Moment hierarchy for the transverse-field Ising ferromagnet on a four-coordinated cubic net, J = (−1, −0.5), h = 2

Spins 1/2 with Pauli matrices X, Y, Z sit on an infinite four-coordinated cubic net. Its 3D cell has twelve sites (A1 to A12), and A8(0,−1,0) is A8 shifted by (0,−1,0) cells. Each cell's 24 bonds form two symmetry classes:
class 1, J₁ = −1: A1–A2, A1–A8, A2–A8(0,−1,0), A3–A9, A3–A12, A4–A6(−1,−1,−1), A4–A7, A5–A10(1,0,0), A5–A11, A6–A7, A9–A12(0,0,1), A10–A11 (making chains)
class 2, J₂ = −0.5: A1–A6, A1–A9, A2–A3, A2–A5, A3–A4, A4–A5(−1,0,−1), A6–A10(1,1,0), A7–A8, A7–A12, A8–A11(0,1,0), A9–A10, A11–A12(0,0,1) (making chains)
H = Σ J ZᵢZⱼ − h Σ Xᵢ counts each bond once, with h = 2. Bound the ground-state energy per site, e.

Bounds and proved ranges are rounded outwards (lower ends down, upper ends up). Gaps and percentages come from the printed numbers.

Let z₁, z₂ be the means of ⟨ZZ⟩ over each class and x that of ⟨X⟩ over the sites. Then e = −z₁ − 0.5 z₂ − 2x. A site's X term anticommutes with its half of its bonds, of norm 1.5. Their squares add, so e ≥ −√(2² + 1.5²) ≥ −2.5000.

Any state bounds e from above. These repeat a unit along the given cell vectors, perhaps with commuting or disjoint gates on top, so that interval arithmetic can evaluate them on the infinite lattice.
optimized unit | repeated by | e ≤
twelve unentangled spins | (1,0,0) (0,1,0) (0,0,1) | −2.1666
twelve spins with 24 commuting gates exp(−iθSᶻSᶻ), one a bond, in local axes | (1,0,0) (0,1,0) (0,0,1) | −2.1965
two 12-site clusters | (1,1,0) (1,0,1) (0,1,1) | −2.1878
one 12-site cluster joined by three 4-site gates | (1,0,0) (0,1,0) (0,0,1) | −2.1991

The matrix ⟨P†Q⟩ over any list of operators is positive semidefinite in every state. A ground state averaged over symmetries keeps its energy, so entries can be equated under translations and 24 point operations, and many vanish or coincide by spin symmetries and time reversal. Optimizing over the remaining entries, or moments, is a semidefinite program, whose dual certificate is verified in interval arithmetic. The list is centred on A1, with 1 included, and reach is the sum of an operator's sites' distances from the centre, in bonds. For example, with A1, A2, A6, A8 as sites 0 to 3, the matrix's real part includes
P \ Q | Z₀ | Z₁ | Z₂ | Z₃ | iY₀
Z₀ | 1 | z₁ | z₂ | z₁ | x
Z₁ | z₁ | 1 | ⟨Z₁Z₂⟩ | ⟨Z₁Z₃⟩ | 0
Z₂ | z₂ | ⟨Z₁Z₂⟩ | 1 | ⟨Z₂Z₃⟩ | 0
Z₃ | z₁ | ⟨Z₁Z₃⟩ | ⟨Z₂Z₃⟩ | 1 | 0
iY₀ | x | 0 | 0 | 0 | 1

rung | operators added (how many) | moments | e ≥ | relative gap to −2.1991 | uncertified z₁, z₂, x | seconds
1 | X, Y, Z to reach 1 (15); H's own bond strings to reach 1 (4) | 25 | −2.3049 | 4.8% | 0.54, 0.50, 0.76 | <0.1
2 | X, Y, Z to reach 2 (45); H's own bond strings to reach 3 (16) | 154 | −2.2454 | 2.1% | 0.53, 0.47, 0.74 | <0.1
3 | other Pauli strings on bonds to reach 1 (32) | 292 | −2.2274 | 1.3% | 0.49, 0.45, 0.75 | <0.1
4 | products of spins two steps apart to reach 2 (144) | 1140 | −2.2206 | 0.98% | 0.48, 0.43, 0.76 | 0.6
5 | three-spin products to reach 2 (162) | 1297 | −2.2187 | 0.89% | 0.47, 0.42, 0.77 | 2
6 | H's own bond strings to reach 5 (44) | 2420 | −2.2183 | 0.87% | 0.48, 0.42, 0.77 | 4
Three-spin products live on connected triples.

Starting from rung 5's −2.2187, each group of operators is either dropped or extended by one shell:
operators | e ≥ if dropped | next reach (how many) | moments | e ≥ if extended
X, Y, Z | −2.2190 | not run | – | –
H's own bond strings | −2.2197 | 5 (44) | 2420 | −2.2183
other Pauli strings on bonds | −2.2192 | not run | – | –
products of spins two steps apart | −2.2221 | not run | – | –
three-spin products | −2.2206 | not run | – | –
Dropping products of spins two steps apart costs most, 0.0034 or 17% of that rung's gap. Adding other Pauli strings on bonds gained 0.018 at first, but only 0.0005 of that is lost by dropping them now.

Rung 6 raises the −2.5000 found by hand to −2.2183, with a separate certificate that isn't printed. So −2.2183 ≤ e ≤ −2.1991, which is 0.0325 to 0.0517 below the unentangled state's −2.1666. Quantum Monte Carlo on 768 sites at temperature 1/10 gives an uncertified −2.2019 ± 0.0005, 85% of the way from the lower bound to the upper. Minimizing and maximizing a mean under rung 5 and e ≤ −2.1991 bounds it too.
symmetry-averaged mean | rung 6, uncertified | best trial state | proved range
z₁ | 0.475 | 0.500 | 0.305 to 0.631
z₂ | 0.423 | 0.455 | 0.215 to 0.605
x | 0.766 | 0.736 | 0.635 to 0.886
ZZ on A1–A3 (2 steps) | 0.399 | not run | 0.171 to 0.597
ZZ on A1–A5 (2 steps) | 0.395 | not run | 0.163 to 0.593
ZZ on A1–A4 (3 steps) | 0.391 | not run | 0.149 to 0.594
ZZ on A1–A7(0,0,1) (3 steps) | 0.415 | not run | not run
ZZ on A1–A4(0,0,1) (4 steps) | 0.429 | not run | not run

At other values of h, rung 5 and a state with commuting gates, its repeating unit and angles chosen afresh for each row, give these bounds, beside the rung's uncertified means:
h | e ≥ | e ≤ | relative gap | z₁ | z₂ | x | ZZ on A1–A3
0.5 | −1.5419 | −1.5417 | 0.013% | 0.97 | 0.97 | 0.17 | 0.97
1 | −1.6694 | −1.6683 | 0.066% | 0.88 | 0.88 | 0.34 | 0.88
1.5 | −1.8907 | −1.8843 | 0.34% | 0.72 | 0.70 | 0.55 | 0.70
2.5 | −2.6439 | −2.6077 | 1.4% | 0.27 | 0.19 | 0.91 | 0.15
3 | −3.1120 | −3.0907 | 0.69% | 0.19 | 0.12 | 0.95 | 0.07
4 | −4.0806 | −4.0690 | 0.29% | 0.13 | 0.07 | 0.98 | 0.03